BH₃⁷⁺ as a triangle with a tail: a lower bound from the local energy, built term by term

An electron moves around these fixed nuclei, with positions (x, y, z) in bohr:
  1: charge 5 at (0.004, 0, 0)
  2: charge 1 at (−0.689, 0.4, 0)
  3: charge 1 at (−0.689, −0.4, 0)
  4: charge 1 at (0.822, 0, 0)
E is the ground-state energy. In atomic units, without the constant repulsion between the nuclei, H = −∇²/2 + V, where V is the sum over the nuclei of −(charge)/(distance from the nucleus). Write Δ for ∇².
A variational calculation with many Gaussians gives E ≈ −16.229 (computed). The task is to prove a lower bound without a basis set.

Terms that are alike share a coefficient, and are written as sums:
  Σ is over all the nuclei
  Σ_A is over nucleus 1
  Σ_B is over nuclei 2 and 3
  Σ_C is over nucleus 4
  Σ_K is over the pairs (1, 2) and (1, 3), 0.80 apart
  Σ_L is over the pair (1, 4), 0.82 apart
  Σ_M is over the pair (2, 3), 0.80 apart
  Σ_T is over the triple (1, 2, 3)
Inside a sum, a, b and d are the electron's distances from the first, second and third nucleus. So |∇a| = 1 and Δa = 2/a, and c = ∇a·∇b is the cosine of the angle between the directions to the two nuclei. Also r² = x² + y² + z².

The local energy of φ = exp(−S) is
  W = Hφ/φ = V + ΔS/2 − |∇S|²/2.
For any state ψ, integration by parts gives ⟨ψ|H − W|ψ⟩ = ∫|∇ψ − ψ∇φ/φ|²/2 ≥ 0, so E ≥ inf W (Barta's inequality). Here S must be finite inside the region. It may have cusps, but no kink across a surface, which would add a delta function to W. W is concave in the coefficients of S, so optimizing them is a convex problem with one constraint for each configuration, and only a few constraints are active. Adding a multiple of f to S changes W at the rate Δf/2 − ∇S·∇f. It can raise the best bound by at most its coefficient times the sum of these rates, weighted by the active constraints' Lagrange multipliers. Limits are for ε → 0⁺. Where W diverges, the constraint is that its leading coefficient is not negative, and the rates are those of that coefficient. The rates use the printed coefficients. Multipliers and optimized values are only computed. The multipliers add up to 1, apart from those where W diverges, and negligible ones are left out. “Proved” means that W ≥ the bound was verified for all configurations by interval arithmetic on boxes, with 1/r as a coordinate far away, and with each pole bounded through its coefficient. Proved bounds are rounded down, and the gaps and their percentages come from the bounds and E as printed.

Start with S = α Σ_A(a) + β Σ_B(a) + γ Σ_C(a), a product of orbitals on all the nuclei. W's poles at the nuclei must not be negative, so α ≥ 5, β ≥ 1 and γ ≥ 1. But far away all the ∇a are parallel, so |∇S|² tends to at least 64, and the best bound is only −32. S needs each cusp only near its own nucleus.

Each new term comes from a scan of simple ones, with additive constants sized from the variational calculation. Every candidate in turn is added, with all the coefficients roughly optimized, and one is picked by how close its bound comes to the computed E, with a penalty for a long formula. The other candidates shown are sampled afterwards, favouring those that gain, but leaving out any that beat it or nearly tie. Pairs of the candidates shown are tried too, though some may be skipped. A pair is kept only if it looks clearly better than those tried that include the term picked and have no tiny coefficient. The search also tries dropping a term that it added earlier, or changing any additive constant in it. These tries are reported only when they are adopted.

Round 1. About 300 candidates are tried for a term δf, including these:
  f = Σ_M((a − b)²/(a + b)²), Δf = Σ_M(4(a − b)/(a(a + b)²) − 4(a − b)/(b(a + b)²) + 4(1 − c)/(a + b)² − 4(a − b)²/(a(a + b)³) − 4(a − b)²/(b(a + b)³) + 12(1 + c)(a − b)²/(a + b)⁴).
  f = Σ_T(ln(a + b + d)).
  f = (x³ − 3xy²)/(0.05 + r²)³, Δf = −54x³/(0.05 + r²)⁴ + 162xy²/(0.05 + r²)⁴ + 48r²x³/(0.05 + r²)⁵ − 144r²xy²/(0.05 + r²)⁵.
  f = Σ_K(ln(a² + b²)), Δf = Σ_K(12/(a² + b²) − 4a²/(a² + b²)² − 4b²/(a² + b²)² − 8abc/(a² + b²)²).
  f = ln(5 Σ_A(exp(−4a)) + Σ_B(exp(−4a)) + Σ_C(exp(−4a))).
  f = ln(Σ(exp(−6a))), for which, with m for the sum, ∇m = Σ((−6 exp(−6a))∇a), Δm = Σ((36 − 12/a) exp(−6a)) and Δf = Δm/m − |∇m|²/m².
With all the coefficients optimized again:
  f | best δ | bound
  Σ_M((a − b)²/(a + b)²) | −0.50 | −27.50
  Σ_T(ln(a + b + d)) | 0.36 | −28.88
  (x³ − 3xy²)/(0.05 + r²)³ | no gain (meaning under about 1% of what is left to gain)
  Σ_K(ln(a² + b²)) | no gain
  ln(5 Σ_A(exp(−4a)) + Σ_B(exp(−4a)) + Σ_C(exp(−4a))) | −0.33 | −16.39
  ln(Σ(exp(−6a))) | −0.17 | −16.73
Keep ln(5 Σ_A(exp(−4a)) + Σ_B(exp(−4a)) + Σ_C(exp(−4a))), so that S = α Σ_A(a) + β Σ_B(a) + γ Σ_C(a) + δ ln(5 Σ_A(exp(−4a)) + Σ_B(exp(−4a)) + Σ_C(exp(−4a))).
With δ = −0.33, γ = 0.09, β = 0.097 and α = 3.712, E ≥ −16.399 is proved, which leaves a gap of 0.17 to the computed E.
At the optimum, the active constraints are:
  (1) (−0.33, 0, 0.3), 0.45 from nucleus 1: multiplier 0.62
  (2) (0.24, 0.15, 0.01), 0.28 from nucleus 1: multiplier 0.26
  (3) (0.05, 0, 0), 0.046 from nucleus 1: multiplier 0.12

Round 2. About 300 candidates are tried for a term ηf, including these:
  f = Σ_C(1/(0.05 + a²)), Δf = Σ_C(8a²/(0.05 + a²)³ − 6/(0.05 + a²)²).
  f = Σ_T(abd/(a + b + d)³).
  f = ln(Σ_A(exp(−2.5a)) + Σ_B(exp(−2.5a)) + 0.1 Σ_C(exp(−2.5a))).
  f = Σ_A(√(0.2 + a²)), Δf = Σ_A(3/√(0.2 + a²) − a²/((0.2 + a²)√(0.2 + a²))).
  f = Σ_K(a/(a + b)), Δf = Σ_K(2/(a(a + b)) − 2(2 + c)/(a + b)² − 2a/(b(a + b)²) + 4a(1 + c)/(a + b)³).
  f = Σ_K(ab/(1 + a + b)), Δf = Σ_K(2a/(b(1 + a + b)) + 2b/(a(1 + a + b)) + 2c/(1 + a + b) − 2a(2 + c)/(1 + a + b)² − 2b(2 + c)/(1 + a + b)² + 4ab(1 + c)/(1 + a + b)³).
  f = Σ_C(1/(0.2 + a²)), Δf = Σ_C(8a²/(0.2 + a²)³ − 6/(0.2 + a²)²).
With all the coefficients optimized again:
  f | rates at (1), (2), (3) | weighted sum | best η | bound
  Σ_C(1/(0.05 + a²)) | 5.0, −21, −17 | −4.4 | −0.0060 | −16.385
  Σ_T(abd/(a + b + d)³) | −0.19, −0.11, 1.8 | 0.070 | 0.10 | −16.394
  ln(Σ_A(exp(−2.5a)) + Σ_B(exp(−2.5a)) + 0.1 Σ_C(exp(−2.5a))) | 2.2, 4.6, −30 | −1.0 | −0.066 | −16.335
  Σ_A(√(0.2 + a²)) | −1.5, −0.083, 2.8 | −0.62 | −0.092 | −16.369
  Σ_K(a/(a + b)) | −4.63, −1.93, 31.7 | 0.43 | no gain
  Σ_K(ab/(1 + a + b)) | −1.06, −1.56, 14.4 | 0.67 | 0.16 | −16.309
  Σ_C(1/(0.2 + a²)) | 4.0, −14, −12 | −2.6 | −0.017 | −16.377
Keep Σ_K(ab/(1 + a + b)), so that S = α Σ_A(a) + β Σ_B(a) + γ Σ_C(a) + δ ln(5 Σ_A(exp(−4a)) + Σ_B(exp(−4a)) + Σ_C(exp(−4a))) + η Σ_K(ab/(1 + a + b)).
With η = 0.16, δ = −0.267, γ = 0.11, β = 0.092 and α = 3.815, E ≥ −16.309 is proved, which leaves a gap of 0.080.
At the optimum, the active constraints are:
  (1) (0.035, 0.003, 0.195), 0.20 from nucleus 1: multiplier 0.8
  (2) (−0.28, 0, 0.23), 0.37 from nucleus 1: multiplier 0.18
  (3) (−0.79, 0.45, 0), 0.11 from nucleus 2: multiplier 0.02
  (4) (0.004 + ε, 0, 0), on nucleus 1: εW → α − 3.91δ + 0.889η − 5 (to three digits), multiplier 0.39

Round 3. About 300 candidates are tried for a term ζf, including these:
  f = ln(30 Σ_A(exp(−5a)) + Σ_B(exp(−5a)) + Σ_C(exp(−5a))).
  f = Σ_M(ln(a + b)), Δf = Σ_M(2/(a(a + b)) + 2/(b(a + b)) − 2(1 + c)/(a + b)²).
  f = ln(0.1 Σ_A(exp(−4a)) + Σ_B(exp(−4a)) + Σ_C(exp(−4a))).
  f = ln(30 Σ_A(exp(−4a)) + Σ_B(exp(−4a)) + Σ_C(exp(−4a))).
  f = ln(1.5 Σ_A(exp(−5a)) + Σ_B(exp(−5a)) + Σ_C(exp(−5a))).
The rates are left out, because not all their weighted sums are reliable.
With all the coefficients optimized again:
  f | best ζ | bound
  ln(30 Σ_A(exp(−5a)) + Σ_B(exp(−5a)) + Σ_C(exp(−5a))) | −0.13 | −16.290
  Σ_M(ln(a + b)) | −0.024 | −16.302
  ln(0.1 Σ_A(exp(−4a)) + Σ_B(exp(−4a)) + Σ_C(exp(−4a))) | 0.0036 | −16.300
  ln(30 Σ_A(exp(−4a)) + Σ_B(exp(−4a)) + Σ_C(exp(−4a))) | −0.27 | −16.285
  ln(1.5 Σ_A(exp(−5a)) + Σ_B(exp(−5a)) + Σ_C(exp(−5a))) | 0.040 | −16.292
Keep ln(30 Σ_A(exp(−4a)) + Σ_B(exp(−4a)) + Σ_C(exp(−4a))), so that S = α Σ_A(a) + β Σ_B(a) + γ Σ_C(a) + δ ln(5 Σ_A(exp(−4a)) + Σ_B(exp(−4a)) + Σ_C(exp(−4a))) + η Σ_K(ab/(1 + a + b)) + ζ ln(30 Σ_A(exp(−4a)) + Σ_B(exp(−4a)) + Σ_C(exp(−4a))).
With ζ = −0.27, η = 0.23, δ = −0.14, γ = 0.128, β = 0.098 and α = 3.174, E ≥ −16.288 is proved, which leaves a gap of 0.059.
At the optimum, the active constraints are:
  (1) (−0.013, 0, 0.163), 0.16 from nucleus 1: multiplier 0.541
  (2) (0.35, 0.29, 0), 0.45 from nucleus 1: multiplier 0.26
  (3) (−0.39, 0, 0.23), 0.46 from nucleus 1: multiplier 0.17
  (4) (−0.91, 0, 0), 0.46 from nuclei 2 and 3: multiplier 0.02
  (5) (−0.009, 0, 0), 0.013 from nucleus 1: multiplier 0.009

Round 4. About 290 candidates are tried for a term κf, including these:
  f = Σ_M(ab/(0.1 + a + b)), Δf = Σ_M(2a/(b(0.1 + a + b)) + 2b/(a(0.1 + a + b)) + 2c/(0.1 + a + b) − 2a(2 + c)/(0.1 + a + b)² − 2b(2 + c)/(0.1 + a + b)² + 4ab(1 + c)/(0.1 + a + b)³).
  f = y²/√(0.02 + r²), Δf = −7y²/((0.02 + r²)√(0.02 + r²)) + 3r²y²/((0.02 + r²)²√(0.02 + r²)) + 2/√(0.02 + r²).
  f = (x³ − 3xy²)/(0.2 + r²)³, Δf = −54x³/(0.2 + r²)⁴ + 162xy²/(0.2 + r²)⁴ + 48r²x³/(0.2 + r²)⁵ − 144r²xy²/(0.2 + r²)⁵.
  f = Σ_L(1/(a + b)), Δf = Σ_L(−2/(a(a + b)²) − 2/(b(a + b)²) + 4(1 + c)/(a + b)³).
  f = x²y²/(0.2 + r²)², Δf = 2x²/(0.2 + r²)² + 2y²/(0.2 + r²)² − 44x²y²/(0.2 + r²)³ + 24r²x²y²/(0.2 + r²)⁴.
  f = Σ_M((a − b)²), Δf = Σ_M(12 − 4a/b − 4b/a − 4c).
  f = x²/(0.05 + r²)², Δf = 2/(0.05 + r²)² − 28x²/(0.05 + r²)³ + 24r²x²/(0.05 + r²)⁴.
With all the coefficients optimized again:
  f | rates at (1), (2), (3), (4), (5) | weighted sum | best κ | bound
  Σ_M(ab/(0.1 + a + b)) | 0.16, −1.6, 1.0, −0.82, 2.6 | −0.15 | −0.036 | −16.279
  y²/√(0.02 + r²) | 4.6, −1.8, 2.1, 1.1, 7.1 | 2.5 | 0.0010 | −16.283
  (x³ − 3xy²)/(0.2 + r²)³ | 0.035, 25, 32, −1.5, 0.16 | 12 | 0.000064 | −16.284
  Σ_L(1/(a + b)) | 1.6, 0.85, 3.0, 1.3, −89 | 0.82 | 0.018 | −16.275
  x²y²/(0.2 + r²)² | 0.0033, −2.6, 0.93, 0.78, 0.0020 | −0.50 | no gain
  Σ_M((a − b)²) | 0.99, −0.24, 2.1, 3.1, 1.0 | 0.90 | 0.0059 | −16.280
  x²/(0.05 + r²)² | 170, 9.7, 6.6, 8.0, 350 | 99 | 0.000089 | −16.278
Keep Σ_L(1/(a + b)), so that S = α Σ_A(a) + β Σ_B(a) + γ Σ_C(a) + δ ln(5 Σ_A(exp(−4a)) + Σ_B(exp(−4a)) + Σ_C(exp(−4a))) + η Σ_K(ab/(1 + a + b)) + ζ ln(30 Σ_A(exp(−4a)) + Σ_B(exp(−4a)) + Σ_C(exp(−4a))) + κ Σ_L(1/(a + b)).
With κ = 0.018, ζ = −0.3, η = 0.31, δ = −0.134, γ = 0.152, β = 0.097 and α = 3.033, E ≥ −16.278 is proved, which leaves a gap of 0.049.
At the optimum, the active constraints are:
  (1) (−0.08, 0, 0.18), 0.20 from nucleus 1: multiplier 0.46
  (2) (0.36, 0.27, 0), 0.45 from nucleus 1: multiplier 0.3
  (3) (−0.29, 0, 0.28), 0.41 from nucleus 1: multiplier 0.17
  (4) (0.38, 0, 0), 0.38 from nucleus 1: multiplier 0.05
  (5) (−1.01, 0, 0), 0.51 from nuclei 2 and 3: multiplier 0.02
  (6) (0.004 + ε, 0, 0), on nucleus 1: εW → α − 3.91δ + 0.889η − 3.98ζ − 1.49κ − 5 (to three digits), multiplier 1.4

Round 5. About 290 candidates are tried for a term νf, including these:
  f = 1/Σ(1/(0.5 + a)), for which, with m for the sum, ∇m = Σ((−1/(0.5 + a)²)∇a), Δm = Σ(2/(0.5 + a)³ − 2/(a(0.5 + a)²)) and Δf = 2|∇m|²/m³ − Δm/m².
  f = ln(Σ_A(exp(−6a)) + Σ_B(exp(−6a)) + 5 Σ_C(exp(−6a))).
  f = ln(Σ(1/(1 + a)²)), for which, with m for the sum, ∇m = Σ((−2/(1 + a)³)∇a), Δm = Σ(6/(1 + a)⁴ − 4/(a(1 + a)³)) and Δf = Δm/m − |∇m|²/m².
  f = ln(Σ(1/(1 + a)⁴)), for which, with m for the sum, ∇m = Σ((−4/(1 + a)⁵)∇a), Δm = Σ(20/(1 + a)⁶ − 8/(a(1 + a)⁵)) and Δf = Δm/m − |∇m|²/m².
  f = ln(Σ(1/(0.5 + a)⁴)), for which, with m for the sum, ∇m = Σ((−4/(0.5 + a)⁵)∇a), Δm = Σ(20/(0.5 + a)⁶ − 8/(a(0.5 + a)⁵)) and Δf = Δm/m − |∇m|²/m².
With all the coefficients optimized again:
  f | rates at (1), (2), (3), (4), (5), (6) | weighted sum | best ν | bound
  1/Σ(1/(0.5 + a)) | −0.093, −0.38, −0.24, −0.043, −0.63, 0.22 | 0.096 | 0.11 | −16.271
  ln(Σ_A(exp(−6a)) + Σ_B(exp(−6a)) + 5 Σ_C(exp(−6a))) | 2.9, −2.4, 16, −17, 18, −5.7 | −5.1 | −0.0051 | −16.258
  ln(Σ(1/(1 + a)²)) | 0.519, 1.76, 1.25, 0.127, 2.89, −1.04 | −0.41 | −0.018 | −16.272
  ln(Σ(1/(1 + a)⁴)) | 2.3, 4.3, 4.1, 0.95, 6.3, −3.1 | −1.1 | −0.0076 | −16.271
  ln(Σ(1/(0.5 + a)⁴)) | 6.1, 9.0, 9.6, 5.3, 11, −7.5 | −2.9 | −0.0032 | −16.271
Keep ln(Σ_A(exp(−6a)) + Σ_B(exp(−6a)) + 5 Σ_C(exp(−6a))), so that S = α Σ_A(a) + β Σ_B(a) + γ Σ_C(a) + δ ln(5 Σ_A(exp(−4a)) + Σ_B(exp(−4a)) + Σ_C(exp(−4a))) + η Σ_K(ab/(1 + a + b)) + ζ ln(30 Σ_A(exp(−4a)) + Σ_B(exp(−4a)) + Σ_C(exp(−4a))) + κ Σ_L(1/(a + b)) + ν ln(Σ_A(exp(−6a)) + Σ_B(exp(−6a)) + 5 Σ_C(exp(−6a))).
With ν = −0.005, κ = 0.024, ζ = −0.5, η = 0.36, δ = −0.045, γ = 0.158, β = 0.0995 and α = 2.5206, E ≥ −16.259 is proved, which leaves a gap of 0.030.
At the optimum, the active constraints are:
  (1) (−0.033, 0, 0.135), 0.14 from nucleus 1: multiplier 0.502
  (2) (−0.5, 0, 0.36), 0.57 from nuclei 2 and 3: multiplier 0.18
  (3) (0.26, 0, 0), 0.26 from nucleus 1: multiplier 0.15
  (4) (0.19, 0.4, 0), 0.44 from nucleus 1: multiplier 0.14
  (5) (−0.98, 0, 0), 0.49 from nuclei 2 and 3: multiplier 0.02
  (6) (0.05, 0, 0), 0.046 from nucleus 1: multiplier 0.008

Round 6. About 280 candidates are tried for a term τf, including these:
  f = Σ_M((a − b)⁴), Δf = Σ_M(8(a − b)³/a − 8(a − b)³/b + 24(1 − c)(a − b)²).
  f = Σ_M(ab/(0.1 + a + b)).
  f = ln(Σ_A(exp(−2.5a)) + 5 Σ_B(exp(−2.5a)) + Σ_C(exp(−2.5a))).
  f = Σ_B(1/(0.02 + a²)), Δf = Σ_B(8a²/(0.02 + a²)³ − 6/(0.02 + a²)²).
  f = Σ_L(a/(a + b)), Δf = Σ_L(2/(a(a + b)) − 2(2 + c)/(a + b)² − 2a/(b(a + b)²) + 4a(1 + c)/(a + b)³).
With all the coefficients optimized again:
  f | rates at (1), (2), (3), (4), (5), (6) | weighted sum | best τ | bound
  Σ_M((a − b)⁴) | 0, 0, 0, −0.038, 0, 0 | −0.0053 | no gain
  Σ_M(ab/(0.1 + a + b)) | 0.58, 0.12, −1.9, −1.1, −1.0, −1.7 | −0.16 | −0.026 | −16.2545
  ln(Σ_A(exp(−2.5a)) + 5 Σ_B(exp(−2.5a)) + Σ_C(exp(−2.5a))) | −1.9, 0.17, 4.6, 6.1, 4.4, −12 | 0.61 | 0.0078 | −16.2541
  Σ_B(1/(0.02 + a²)) | 2.8, 27, 18, 13, 100, 32 | 13 | 0.00070 | −16.2506
  Σ_L(a/(a + b)) | 0.94, −0.72, −3.5, −1.9, −0.43, 19 | −0.31 | −0.017 | −16.2551
Keep Σ_B(1/(0.02 + a²)), so that S = α Σ_A(a) + β Σ_B(a) + γ Σ_C(a) + δ ln(5 Σ_A(exp(−4a)) + Σ_B(exp(−4a)) + Σ_C(exp(−4a))) + η Σ_K(ab/(1 + a + b)) + ζ ln(30 Σ_A(exp(−4a)) + Σ_B(exp(−4a)) + Σ_C(exp(−4a))) + κ Σ_L(1/(a + b)) + ν ln(Σ_A(exp(−6a)) + Σ_B(exp(−6a)) + 5 Σ_C(exp(−6a))) + τ Σ_B(1/(0.02 + a²)).
With τ = 0.0007, ν = −0.006, κ = 0.024, ζ = −0.47, η = 0.36, δ = −0.04, γ = 0.1574, β = 0.1004 and α = 2.6542, E ≥ −16.252 is proved, which leaves a gap of 0.023.

In all, S = 2.6542 Σ_A(a) + 0.1004 Σ_B(a) + 0.1574 Σ_C(a) − 0.04 ln(5 Σ_A(exp(−4a)) + Σ_B(exp(−4a)) + Σ_C(exp(−4a))) + 0.36 Σ_K(ab/(1 + a + b)) − 0.47 ln(30 Σ_A(exp(−4a)) + Σ_B(exp(−4a)) + Σ_C(exp(−4a))) + 0.024 Σ_L(1/(a + b)) − 0.006 ln(Σ_A(exp(−6a)) + Σ_B(exp(−6a)) + 5 Σ_C(exp(−6a))) + 0.0007 Σ_B(1/(0.02 + a²))
gives E ≥ −16.252. The gap is 0.14% of the binding energy, −E.